Casimir inequalities for the spin-(3/2, ½) Heisenberg two-leg ladder

Each cell n ∈ ℤ has spins aₙ and bₙ of lengths 3/2 and ½ (ħ = 1), and

H = Σₙ [2 (aₙ·aₙ₊₁ + bₙ·bₙ₊₁) + aₙ·bₙ].

Bound the ground-state energy per cell, e, in exact rationals by adding angular momenta.

Bounds and percentage ranges are rounded outwards (lower ends down, upper ends up), but a fraction's decimal after ≈ is rounded to the nearest. The gap and percentages come from the printed bounds.

Averaged over n, let x = ⟨aₙ·aₙ₊₁⟩, y = ⟨bₙ·bₙ₊₁⟩ and z = ⟨aₙ·bₙ⟩, so that e = 2x + 2y + z. A block here is two groups of spins, with one coupling inside each and one between them. The pairs in a group of total length A add up to [A(A + 1) − Σs(s + 1)]/2, and groups of lengths A ≥ B have a scalar product in [−B(A + 1), AB]. A block's lowest level is a linear inequality on the means, and a linear program combines these.

Single bonds give x ≥ −15/4, y ≥ −3/4 and z ≥ −5/4, so e ≥ −15/2 − 3/2 − 5/4 = −41/4 = −10.25.

Blocks of three spins:
- a₂·(a₁ + a₃) ≥ −3/2×(3 + 1), so x ≥ −3 (the last optimum had −15/4).
- b₂·(b₁ + b₃) ≥ −½×(1 + 1), so y ≥ −1/2 (was −3/4).
- b₂·(b₁ + a₂) ≥ −½×(2 + 1), so y + z ≥ −3/2 (was −2).
Then e = 2x + y + (y + z) ≥ −6 − 1/2 − 3/2 = −8. An optimal point is x = −3, y = −1/2, z = −1.

Blocks of four spins:
- b₂·(b₁ + a₂ + b₃) ≥ −½×(5/2 + 1), so 2y + z ≥ −7/4 (was −2).
Then e = 2x + (2y + z) ≥ −6 − 7/4 = −31/4 = −7.75. An optimal point is x = −3, y = −1/2, z = −3/4. Such blocks of five or six gain nothing in x, y and z alone.

All two-group blocks of up to six among seven consecutive spins (ordered a₁, b₁, a₂, …), with 10 unknowns, stay at −31/4.

From above, take products of blocks in which two groups at full length are coupled to their least total spin. The projection theorem gives the moments, and a bond between blocks has their product. Periods of 1, 2, 3 and 4 cells were searched.
- Single spins, repeated every two cells: point a₁, b₂ up and b₁, a₂ down. Then x = −9/4, y = −1/4 and z = −3/4, so e ≤ −23/4 = −5.75.
- Pairs: nothing lower was found.
- Up to five spins, repeated every four cells: couple a₁ + b₂ + a₃ (spin 7/2) with a₂ to total spin 2, pointing up, so that, for example, ⟨a₂·b₂⟩ = −27/28, ⟨a₁·a₂⟩ = −81/28, ⟨bᶻ₂⟩ = 3/7, ⟨aᶻ₁⟩ = 9/7 and ⟨aᶻ₂⟩ = −1; couple b₃ + a₄ + b₅ (spin 5/2) with b₄ to total spin 2, pointing down, so that, for example, ⟨a₄·b₄⟩ = −21/20, ⟨b₃·b₄⟩ = −7/20, ⟨aᶻ₄⟩ = −7/5, ⟨bᶻ₃⟩ = −7/15 and ⟨bᶻ₄⟩ = 1/3. Then x = (−2×81/28 − 2×9/5)/4 = −657/280, y = (−2×1/5 − 2×7/20)/4 = −11/40 and z = (−2×3/5 − 27/28 − 21/20)/4 = −45/56, so e ≤ −1693/280 ≈ −6.0464.

Numerically, weighted clusters of 9 spins certify e ≥ −7.416 (0.3 s for the best cluster tried), and a matrix-product state of bond dimension 32 certifies e ≤ −7.098 (0.9 s). The gap between the rational bounds −31/4 and −1693/280 is 1.70, about 24% of |e| ≈ 7.098. By the numerical bounds, the rational lower bound's own error is 19 to 39% of that gap.

The matrix-product state has x = −2.766, y = −0.387 and z = −0.791 (uncertified). Its excess over −31/4, which includes its own error, is the sum of each inequality's slack times its multiplier:

inequality | slack | multiplier | product
x ≥ −3 | 0.234 | 2 | 0.468
2y + z ≥ −7/4 | 0.185 | 1 | 0.185

These products, from the rounded means, add up to 0.653.

With coupling J on the z bonds, e = 2x + 2y + Jz. Other blocks then matter too:
- a₂·(a₁ + b₂ + a₃) ≥ −3/2×(7/2 + 1), so 2x + z ≥ −27/4.

J | optimal x, y, z | e ≥
0 to 2 | −3, −1/2, −3/4 | −7 − (3/4)J
2 to 8 | −11/4, −1/4, −5/4 | −6 − (5/4)J